The order of the low levels of CHeH⁷⁺ (line with spacings R and 2R, R = 0.8 bohr)

Two electrons move in the continuum around fixed nuclei: He, C and H lie on a line in that order, with spacings R and 2R, where R = 0.8. In atomic units Ĥ = h₁ + h₂ + 1/r₁₂, with h = −∇²/2 − 2/r_He − 6/r_C − 1/r_H. Energies omit the nuclear repulsion, 12/0.8 + 6/1.6 + 2/2.4 ≈ 19.583. The point group is C∞v, of whose rotations about the z axis only multiples of 45° are used to sort the states. Levels are numbered 1¹Σ⁺, 2¹Σ⁺, … in each sector. How much of their order can be proved?

Bounds are rounded outwards (lower ones down, upper ones up). Gaps come from the printed numbers.

The states of h below −3.4 are counted by the eigenvalues above 1 of its Birman–Schwinger kernel. Expanding that in 1518 Sturmians, with a bound on the rest, shows that eigenvalue number 15 is at most 0.923, so there are only 14: 6×σ + 3×π + δ. Gaussian orbitals |i⟩ approximate those, and 6×σ + 3×π + δ more allow for correlation. Bounds on their residuals prove h ≥ Σ eᵢ|i⟩⟨i| − 3.4(1 − P), where P projects on all 28. These are the main ones used below, with their radius about the centre of charge, their mean inverse distance from each kind of centre (which shows where they sit) and their e:

orbital | √⟨r²⟩ | ⟨1/r_He⟩ | ⟨1/r_C⟩ | ⟨1/r_H⟩ | e
1σ | 0.290 | 1.27 | 5.99 | 0.62 | −21.143
2σ | 0.846 | 2.57 | 1.62 | 0.47 | −9.081
1π | 0.827 | 1.09 | 1.62 | 0.57 | −7.138
3σ | 0.982 | 0.76 | 1.57 | 0.85 | −6.813
4σ | 1.3 | 1.11 | 1.00 | 0.83 | −4.683

Without repulsion a configuration has its bare energy, the sum of its e. A state with an electron outside P is only known to lie above −21.143 − 3.4 = −24.543, a ceiling on every bound from these orbitals. Bazley's projection restores part of the repulsion: by Cauchy–Schwarz, 1/r₁₂ is at least the operator that is (Q r₁₂ Q)⁻¹ on a set Q of configurations and 0 elsewhere, so that replacement lowers every level. Here Q holds all 784 products, and the true Ĥ in the same space gives upper bounds (10 s). Each gap is relative to the level's distance below the one-electron ion at −21.142.

level | leading configuration (uncertified) | its bare energy | lower | upper | gap
1¹Σ⁺ | (1σ)² 99% | −21.143 − 21.143 = −42.286 | −38.965 | −38.690 | 1.6%
1³Σ⁺ | 1σ 2σ 99% | −21.143 − 9.081 = −30.224 | −28.904 | −28.889 | 0.19%
2¹Σ⁺ | 1σ 2σ 98% | −21.143 − 9.081 = −30.224 | −28.718 | −28.661 | 0.76%
1³Π | 1σ 1π 98% | −21.143 − 7.138 = −28.281 | −26.911 | −26.892 | 0.33%
2³Σ⁺ | 1σ 3σ 98% | −21.143 − 6.813 = −27.956 | −26.776 | −26.764 | 0.21%
1¹Π | 1σ 1π 97% | −21.143 − 7.138 = −28.281 | −26.769 | −26.719 | 0.90%
3¹Σ⁺ | 1σ 3σ 96% | −21.143 − 6.813 = −27.956 | −26.619 | −26.569 | 0.92%
3³Σ⁺ | 1σ 4σ 93% | −21.143 − 4.683 = −25.826 | −24.959 | −24.922 | 0.98%
4¹Σ⁺ | 1σ 4σ 91% | −21.143 − 4.683 = −25.826 | −24.942 | −24.900 | 1.1%

The same calculation puts every other level at −24.553 or above, so exactly 4·1 + 1·2 + 3·3 + 1·6 = 21 states lie lower, counting each level's spin and spatial degeneracy. The proved order is 1¹Σ⁺ < 1³Σ⁺ < 2¹Σ⁺ < 1³Π < {2³Σ⁺, 1¹Π} < 3¹Σ⁺ < {3³Σ⁺, 4¹Σ⁺}, with overlapping enclosures in braces.

Separate Temple–Lehmann bounds with correlated Gaussians narrow 1¹Σ⁺ to [−38.7004108, −38.7003782], 1³Σ⁺ to [−28.891193, −28.890849], 2¹Σ⁺ to [−28.66557, −28.66502], 1³Π to [−26.895571, −26.895006] and 3¹Σ⁺ to [−26.5746, −26.5732].

Where one configuration makes up at least half of both a triplet and a singlet of the same symmetry, the best of these enclosures test Hund's rule. The means are those of the pure configuration in each spin:

configuration | levels | ⟨r₁₂⟩ | ⟨1/r₁₂⟩ | singlet − triplet | lower level
1σ 2σ | 1³Σ⁺, 2¹Σ⁺ | 0.849, 0.805 | 1.37, 1.64 | [0.225279, 0.226173] | triplet
1σ 1π | 1³Π, 1¹Π | 0.830, 0.778 | 1.45, 1.69 | [0.126006, 0.176571] | triplet
1σ 3σ | 2³Σ⁺, 3¹Σ⁺ | 0.961, 0.936 | 1.24, 1.50 | [0.1894, 0.2028] | triplet
1σ 4σ | 3³Σ⁺, 4¹Σ⁺ | 1.25, 1.24 | 0.947, 0.991 | [−0.020, 0.059] | undecided